Temple's bound by hand for the lowest S level of charges −2, −1, +6 with masses 4, 1, 20

Particles 1, 2 and 3 have charges −2, −1, +6 and masses 4, 1, 20, and move in continuous space. With ħ = 1,
H = p₁²/8 + p₂²/2 + p₃²/40 − 12/r₁ − 6/r₂ + 2/r₁₂,
where r₁ and r₂ are measured from particle 3 and p₃ = −p₁ − p₂.
The S sector has L = 0 and even parity. Its continuum starts at E∞ = −240, the 1s energy of the pair (1, 3), whose reduced mass is 10/3. Enclose its lowest level E₁ with a single exponential, relative to the binding energy B = E∞ − E₁.

Bounds are rounded outwards (lower ones down, upper ones up). Gaps and the final percentages come from the printed numbers.

Removing the recoil. Particle 3's kinetic energy and a share of particle 1's attraction form a hydrogenic problem, so p₃²/40 − 2/r₁ ≥ −20 × 2²/2. That leaves an atom with a fixed centre:
H ≥ H′ = p₁²/8 + p₂²/2 − 10/r₁ − 6/r₂ + 2/r₁₂ − 40

The next level. Removing the positive term 2/r₁₂ lowers the first levels to −258 (1s1s), −244.5 (1s2s) and −242 (1s3s). On 1s1s and 1s2s, r₁₂ has the matrix D ≈ [0.25366, −0.092363; −0.092363, 1.0009], and by Cauchy–Schwarz 1/r₁₂ is at least the operator that is D⁻¹ on them and 0 elsewhere (Bazley's projection). Adding 2D⁻¹ to their energies gives [−249.8413, 0.7529; 0.7529, −242.4323], with eigenvalues −249.917 and −242.357. 1s3s and the higher states stay put, so, rounding down, E₂ ≥ −242.36. With no level in between, (H − E₁)(H + 242.36) ≥ 0, which is Temple's E₁ ≥ ⟨H⟩ − σ²/(−242.36 − ⟨H⟩) for a state with ⟨H⟩ < −242.36 and variance σ².

An uncorrelated function. Take φ = exp(−40r₁ − 3.2r₂), with θᵢ the angle at particle i:
Hφ/φ = −245.376 − 2.64/r₂ + 2/r₁₂ − 6.4 cos θ₃.
Here ⟨1/r₂⟩ = 3.2, ⟨1/r₁₂⟩ = 62320/19683 and ⟨cos θ₃⟩ = 0, so ⟨H⟩ ≈ −245.3760 − 8.4480 + 6.3324 = −247.4916, which rounds up to −247.49. Also ⟨1/r₁₂²⟩ ≈ 19.53, ⟨1/r₂²⟩ = 20.48, ⟨1/(r₂r₁₂)⟩ = 13312/729, ⟨cos² θ₃⟩ = 1/3 and ⟨cos θ₃/r₁₂⟩ = 4000/19683. The covariances of 1/r₂, 1/r₁₂ and cos θ₃ are
[10.24, 8.129, 0; 8.129, 9.505, 0.2032; 0, 0.2032, 0.3333].
Weighted by the coefficients in Hφ/φ, the diagonal gives 71.37 + 38.02 + 13.65 and the cross terms −91.04, so σ² ≈ 32.0. Subtracting 32.0/5.13 gives −253.73 ≤ E₁ ≤ −247.49.

A correlated function. Take φ = exp(−40r₁ − 1.2r₂ − 0.15r₁₂):
Hφ/φ ≈ −240.770 − 4.74/r₂ + 2.1875/r₁₂ − 1.5 cos θ₁ − 0.18 cos θ₂ − 2.4 cos θ₃.
Here ⟨1/r₂⟩ ≈ 1.3497, ⟨1/r₁₂⟩ ≈ 1.3475, ⟨cos θ₁⟩ ≈ 0.029937, ⟨cos θ₂⟩ ≈ 0.99790 and ⟨cos θ₃⟩ ≈ 0.0037421, so ⟨H⟩ ≈ −240.770 − 6.398 + 2.948 − 0.045 − 0.180 − 0.009 = −244.454, which rounds up to −244.45. The covariances of 1/r₂, 1/r₁₂, cos θ₁, cos θ₂ and cos θ₃ are
[1.818, 1.650, 0.04124, −0.01081, −4.052e-5; 1.650, 1.790, −3.197e-4, −0.01066, 0.04124; 0.04124, −3.197e-4, 0.3332, −2.664e-4, −0.3321; −0.01081, −0.01066, −2.664e-4, 2.365e-4, −2.702e-4; −4.052e-5, 0.04124, −0.3321, −2.702e-4, 0.3334].
Weighted by the coefficients in Hφ/φ, the diagonal gives 40.85 + 8.57 + 0.75 + 0.000008 + 1.92 and the cross terms −36.46, so σ² ≈ 15.63. Subtracting 15.63/2.09 gives −251.93 ≤ E₁ ≤ −244.45.

For scale, a separate calculation with 111 Hylleraas terms gives −247.7829 ≤ E₁ ≤ −247.7816, whose upper end gives B ≈ 7.78. These are several choices of exp(−αr₁ − βr₂ + γr₁₂), some tuned on a coarse grid:
choice | α, β, γ | E₁ ≤ | σ² | E₁ ≥ | gap/B
hydrogenic | 40, 40/7, 0 | −246.04 | 129 | −281.1 | 4.5
tuned for ⟨H⟩ at γ = 0 | 40, 3.8, 0 | −247.72 | 33.3 | −253.94 | 0.80
tuned for Temple at γ = 0 | 40, 3.2, 0 | −247.49 | 32.0 | −253.73 | 0.80
tuned for ⟨H⟩ | 40, 3.6, −0.35 | −247.75 | 32.8 | −253.84 | 0.78
tuned for Temple | 40, 1.2, −0.15 | −244.45 | 15.63 | −251.93 | 0.96
exact cusps | 40, 40/7, 1.6 | −247.055 | 244.7 | −299.2 | 6.7

One more term, ψ = (1 + t f) exp(−40r₁ − 1.2r₂ − 0.15r₁₂), with t chosen for the lower bound:
f | t | E₁ ≤ | σ² | E₁ ≥ | gap/B
r₁r₂ cos θ₃ | 0.044 | −244.453 | 15.48 | −251.85 | 0.95
The table leaves out f = r₁₂, r₁₂², (r₁ − r₂)², r₁r₂, r₁, r₂, r₂² and (r₁₂ − r₂), each of which removes under 3% of the lower bound's error. For f = r₁r₂ cos θ₃, in Lehmann's form, E₁ ≥ −242.36 + ‖(H + 242.36)ψ‖²/⟨ψ|H + 242.36|ψ⟩ ≈ −242.36 − (20.01 − 6.966t + 79.34t²)/(2.093 + 0.02182t − 0.2476t²), which at t = 0.044 is at least −251.85.

Measured from −247.7816, that function's upper bound is 43% of B higher and its lower bound 52% lower, against 130% without repulsion. Bazley's small matrix itself gives E₁ ≥ −249.92, which is 27% lower, and so beats every Temple bound from these one- and two-term functions.